Diamagnetism and the Landau bound combined

(a) A particle in the plane has H = Π² + V, where Π = p − A and ħ = 2m = 1. The field curl A is B = 3r/2 + 4, and V = r²/2 − 1/r. Enclose its lowest energy E₀ over all angular momenta.
(b) As in (a), with V = 4r² − 1/r.

Bounds are rounded outwards (lower ones down, upper ones up). Gaps and percentages come from the rounded numbers as printed.

(a) As [Π₁, Π₂] = iB, Π² − B is a square. By the diamagnetic inequality also Π² ≥ div W − W² for any radial field W, with div W = W′ + W/r. Mixing them in shares θ and 1 − θ gives H ≥ U = V + θB + (1 − θ)(div W − W²).

θ = 0 with W = r/3 + 1 has
  U = r²/2 − 1/r + (−r²/9 − 2r/3 − 1/3 + 1/r) = 7r²/18 − 2r/3 − 1/3
  U + 5/8 = 7r²/18 − 2r/3 + 7/24 = (7/18)(r − 6/7)² + 1/168 ≥ 0
so E₀ ≥ −5/8 > −0.63.

θ = 1/2 with W = r/2 + 2 has
  U = r²/2 − 1/r + (1/2)(3r/2 + 4) + (1/2)(−r²/4 − 2r − 3 + 2/r) = 3r²/8 − r/4 + 1/2
  U − 11/24 = 3r²/8 − r/4 + 1/24 = (3/8)(r − 1/3)² ≥ 0
so E₀ ≥ 11/24 > 0.45.

Upper bound. Take A azimuthal, of size r²/2 + 2r. Radial states see the potential r⁴/4 + 2r³ + 9r²/2 − 1/r. The state ψ = e^(−a²r²/2) has ⟨rⁿ⁺²⟩/⟨rⁿ⟩ = (n + 2)/(2a²) and ⟨r⟩ = √π/(2a), and kinetic energy a². So ⟨H⟩ = a² + 1/(2a⁴) + 3√π/(2a³) + 9/(2a²) − √π·a, which has a minimum near a = 1.90, and a = 2 gives E₀ ≤ 4 + 1/32 + 3√π/16 + 9/8 − 2√π = 165/32 − 29√π/16 < 1.95.

So 0.45 ≤ E₀ ≤ 1.95, a gap of 28% of ⟨Π²⟩ (5.34). Numerically (uncertified) E₀ ≈ 1.764. On the same scale the lower bounds −0.63 and 0.45 miss it by 45% and 25%, and the upper by 3.5%.

(b) θ = 0 with W = 3r/2 + 1 has
  U = 4r² − 1/r + (−9r²/4 − 3r + 2 + 1/r) = 7r²/4 − 3r + 2
  U − 5/7 = 7r²/4 − 3r + 9/7 = (7/4)(r − 6/7)² ≥ 0
so E₀ ≥ 5/7 > 0.71.

θ = 1/3 with W = 3r/2 + 3/2 has
  U = 4r² − 1/r + (1/3)(3r/2 + 4) + (2/3)(−9r²/4 − 9r/2 + 3/4 + 3/(2r)) = 5r²/2 − 5r/2 + 11/6
  U − 6/5 = 5r²/2 − 5r/2 + 19/30 = (5/2)(r − 1/2)² + 1/120 ≥ 0
so E₀ ≥ 6/5 = 1.2.

Upper bound. Take A azimuthal, of size r²/2 + 2r. Radial states see the potential r⁴/4 + 2r³ + 8r² − 1/r. The state ψ = e^(−a²r²/2) has ⟨rⁿ⁺²⟩/⟨rⁿ⟩ = (n + 2)/(2a²) and ⟨r⟩ = √π/(2a), and kinetic energy a². So ⟨H⟩ = a² + 1/(2a⁴) + 3√π/(2a³) + 8/a² − √π·a, which has a minimum near a = 2.06, and a = 2 gives E₀ ≤ 4 + 1/32 + 3√π/16 + 2 − 2√π = 193/32 − 29√π/16 < 2.82.

So 1.20 ≤ E₀ ≤ 2.82, a gap of 28% of ⟨Π²⟩ (5.71). Numerically (uncertified) E₀ ≈ 2.654. On the same scale the lower bounds 0.71 and 1.20 miss it by 34% and 25%, and the upper by 2.9%.